One electron on the bare nuclei of C₄H₅NS (SMILES Sc1ccc[nH]1)

The 11 nuclei of C₄H₅NS are fixed by this idealized Z-matrix, in bohr and degrees:
S1
C2 S1 3.25
C3 C2 2.6 S1 132
C4 C3 2.7 C2 107 S1 180
C5 C4 2.6 C3 107 C2 0
N6 C5 2.6 C4 108 C3 0
H7 S1 2.55 C2 98 C3 0
H8 C3 2.05 C2 126 S1 0
H9 C4 2.05 C3 127 C2 180
H10 C5 2.05 C4 131 C3 180
H11 N6 1.9 C2 125 S1 0
One nonrelativistic electron in ℝ³ has H = −½Δ − Σ Zᵢ/rᵢ in atomic units. We enclose the deepest levels of this ion, C₄H₅NS⁵¹⁺.

Bounds are rounded outwards (lower ones down, upper ones up). Percentages come from the printed numbers.

Near a nucleus Z, the other 10 attract by Φ + U₁ + U₂ + …, where the multipole Uₗ has the angular mean square (Mₗrˡ)²/(2l+1), so M₁ is the field. Its 1s level should be near e = −Z²/2 − Φ. Distances are shown rounded, but all sums use them unrounded.
S1: Φ = 6/3.25 + 6/5.35 + 6/7.48 + 6/7.30 + 7/5.04 + 1/2.55 + 1/6.03 + 1/9.41 + 1/9.05 + 1/5.41 ≈ 6.941, so e ≈ −134.941. The fields, 0.57 from C2, 0.28 from N6, 0.21 from C3, 0.15 from H7 and 6 more, combine to M₁ = 1.27; M₂ = 0.262 and M₃ = 0.076.

Cutting space into disjoint balls and their exterior, with Neumann conditions, lowers every level. For a nucleus alone in a ball of radius d, the slopes of hydrogen's regular s and p solutions at Zd give floors, in units of Z²: S (d = 0.9) has its first two levels above −0.501×256 and −0.127×256; N (d = 0.7) has no level under −0.508×49; C (d = 0.7) has no level under −0.522×36; H (d = 0.6) has no level under −2.557. In S1's ball the others attract by at most Σ Z/(distance − 0.9) ≈ 6/2.35 + 6/4.45 + 6/6.58 + 6/6.40 + 7/4.14 + 1/1.65 + 1/5.13 + 1/8.51 + 1/8.15 + 1/4.51, which rounds up to 8.8. The exterior's potential is harmonic, so it is lowest on some ball's surface. For each ball, here are that attraction, the floors under its first two levels, and the floor under the potential on its surface.
ball | others | first | second | surface
S1 | 8.8 | −137.1 | −41.4 | −26.6
C2 | 17.8 | −36.6 | – | −26.4
C3 | 14.9 | −33.7 | – | −23.5
C4 | 13.9 | −32.7 | – | −22.5
C5 | 14.3 | −33.1 | – | −22.9
N6 | 15.2 | −40.1 | – | −25.2
H11 (the worst H) | 15.2 | −17.8 | – | −16.9
So at most one level lies under ρ = −41.4, set by S1's second level, and the ground energy is at least −137.1, against −1352 for the united atom. The balls tried give no ρ a full hartree above the 1s levels of C and N, so those aren't enclosed.

With that count, Temple's lower bound lies about σ²/(−41.4 − e) under the energy of a trial function with variance σ². A plain 1s has σ² ≈ M₁²/Z² + 9M₂²/2Z⁴ + 45M₃²/Z⁶. The factor 1 + Σ Uₗ(1/(lZ²) + r/((l+1)Z)), over l ≤ L, cancels those multipoles and gains about 9M₁²/4Z⁴ + 15M₂²/2Z⁶ + 525M₃²/8Z⁸.
S1: σ² ≈ 1.27²/256 + 0.262²/14564 + 0.076²/372827 ≈ 0.0063, and with every remainder bounded it is at most 0.0064, costing 0.0064/93.5 = 6.8×10⁻⁵. Polarizing gains 5.5×10⁻⁵ + 3.1×10⁻⁸ + 8.8×10⁻¹¹, and leaves σ² ≤ 5.2×10⁻⁶, 4.0×10⁻⁸, 2.3×10⁻⁸ for L = 1, 2, 3.

Temple's and Ritz's bounds take 0.1 s of interval arithmetic. The table has the level's enclosure without polarization, its widths before rounding as L grows, and the best enclosure.
level | near | L=0 | widths at L=1, 2, 3 | best | width/Φ
1 | S1 | [−134.941380, −134.941311] | 6×10⁻⁸, 4×10⁻¹⁰, 2×10⁻¹⁰ | [−134.941367106, −134.941367105] | 1×10⁻⁸%

To more digits S1's e is in [−134.9413114, −134.9413113], so level 1 lies between 5.57×10⁻⁵ and 5.59×10⁻⁵ below it. The balls' −137.1 was 1.6% too low.